21 particles with the Coulomb repulsion 1/r in a periodic 2D cell

21 identical classical particles lie in a periodic cell of area 21, which is a 60° rhombus. They and their images interact by v(r) = 1/r, in a uniform neutralizing background. Enclose e₀, the least value of the energy per particle e.

Bounds, including the one on the difference from the infinite crystal, are rounded outwards (lower ones down, upper ones up) after allowing for numerical error, which can move even a round value. Gaps come from the printed bounds.

The edges are 4.924, 4.924, and the wave exp(2πik·x) with indices (n₁ n₂) has k² = q/18.187, where q = n₁² + n₂² − n₁n₂. Take Ewald's split v = s + w with s = erfc(√π r)/r, and let a hat denote the Fourier transform. Then e = b + ½ Σ s(r) + ½ Σ m ŵ(k). The first sum is over a particle's partners and images, averaged over particles, and the second over k ≠ 0, with m = |Σ exp(2πik·x)|²/441. The constant is b = [−ŝ(0) − w(0)]/2 = −2. Both sums are nonnegative, so e₀ ≥ −2.0001.

A Bravais lattice fits if its reciprocal basis has integer indices with determinant ±21. The best found are:
basis | q | first three r (partners) | ½ Σ s | ½ Σ m ŵ | e, at most
(1 5) (5 4) | 21, 21 | 1.075 (6), 1.861 (6), 2.149 (6) | 0.0197421053 | 0.0197421053 | −1.960515789
(2 −3) (5 3) | 19, 19 | 1.022 (4), 1.218 (2), 1.641 (2) | 0.02224 | 0.02224 | −1.95552
(1 4) (6 3) | 13, 27 | 0.845 (2), 1.218 (2), 1.306 (2) | 0.043002 | 0.043002 | −1.9139
(3 3) (2 −5) | 9, 39 | 0.703 (2), 1.407 (2), 1.464 (4) | 0.1113 | 0.1113 | −1.777
None of 304 numerical descents beats the first.

Following Delsarte and Yudin, move a function g(x) = Σ g_k cos(2πk·x)/21 from the first sum to the second. Both stay nonnegative if g lies below s summed over images and g_k ≥ −ŵ(k), and the bound rises by [g₀ − g(0)]/2. Linear programs find g, and Taylor bounds on boxes prove the inequality. Gaps are relative to the 0.0395 between b and the upper bound. Unused waves have g_k = 0, so their ½ Σ m ŵ is dropped, which is listed for the best trial on the same scale. The relaxed (dual) optimum can give an unused wave an impossible m ≤ −0.002, and the first with k² < 5.5 is named.
q up to | waves | lower bound | gap | dropped | violated | seconds
4 | 18 | −1.9955 | 89% | 50% | m(3 2) = −0.27 | 0.05
12 | 42 | −1.9835 | 58% | 50% | m(4 3) = −0.16 | 0.2
19 | 72 | −1.9804 | 50% | 50% | m(5 5) = −0.14 | 0.3
39 | 150 | −1.96052095 | 0.013% | under 0.1% | – | 0.5 (second of two passes)
61 | 222 | no gain | – | under 0.1% | – | 0.4
91 | 336 | −1.960515836 | 0.00012% | under 0.1% | – | 0.2 (second of two passes)
So −1.960515836 ≤ e₀ ≤ −1.960515789. The smallest gaps also reflect the solver's tolerance, which tightens from row to row.

Some waves of the best certificate, with m averaged over those related by symmetry (uncertified; 0 means zero within the solvers' tolerance):
indices | number | q | k | ŵ | ŵ + g_k | m, relaxed | m, trial
(1 1) | 6 | 1 | 0.234 | 2.37 | 2.41 | 0 | 0
(2 1) | 6 | 3 | 0.406 | 0.760 | 0.771 | 0 | 0
(2 2) | 6 | 4 | 0.469 | 0.511 | 0.511 | 0 | 0
(3 2) | 12 | 7 | 0.620 | 0.193 | 0.178 | 0 | 0
(3 3) | 6 | 9 | 0.703 | 0.111 | 0.0898 | 0 | 0
(4 2) | 6 | 12 | 0.812 | 0.0514 | 0.0304 | 0 | 0
(4 3) | 12 | 13 | 0.845 | 0.0403 | 0.0208 | 0 | 0
(4 4) | 6 | 16 | 0.938 | 0.0200 | 0.0039 | 0 | 0
(5 3) | 12 | 19 | 1.022 | 0.0102 | 1.9×10⁻⁶ | 0 | 0
(5 4) | 12 | 21 | 1.075 | 0.00658 | 0 | 0.50 | 0.50
(5 5) | 6 | 25 | 1.172 | 0.00281 | 9.6×10⁻⁶ | 0 | 0
(6 3) | 6 | 27 | 1.218 | 0.00185 | 1.9×10⁻⁵ | 0 | 0
(6 4) | 12 | 28 | 1.241 | 0.00151 | 5.3×10⁻⁶ | 0 | 0
(6 5) | 12 | 31 | 1.306 | 0.000816 | 0.00096 | 0 | 0

The infinite triangular crystal has e = −1.960515789. The trial matches that, and nothing in this cell is more than 4.7×10⁻⁸ lower.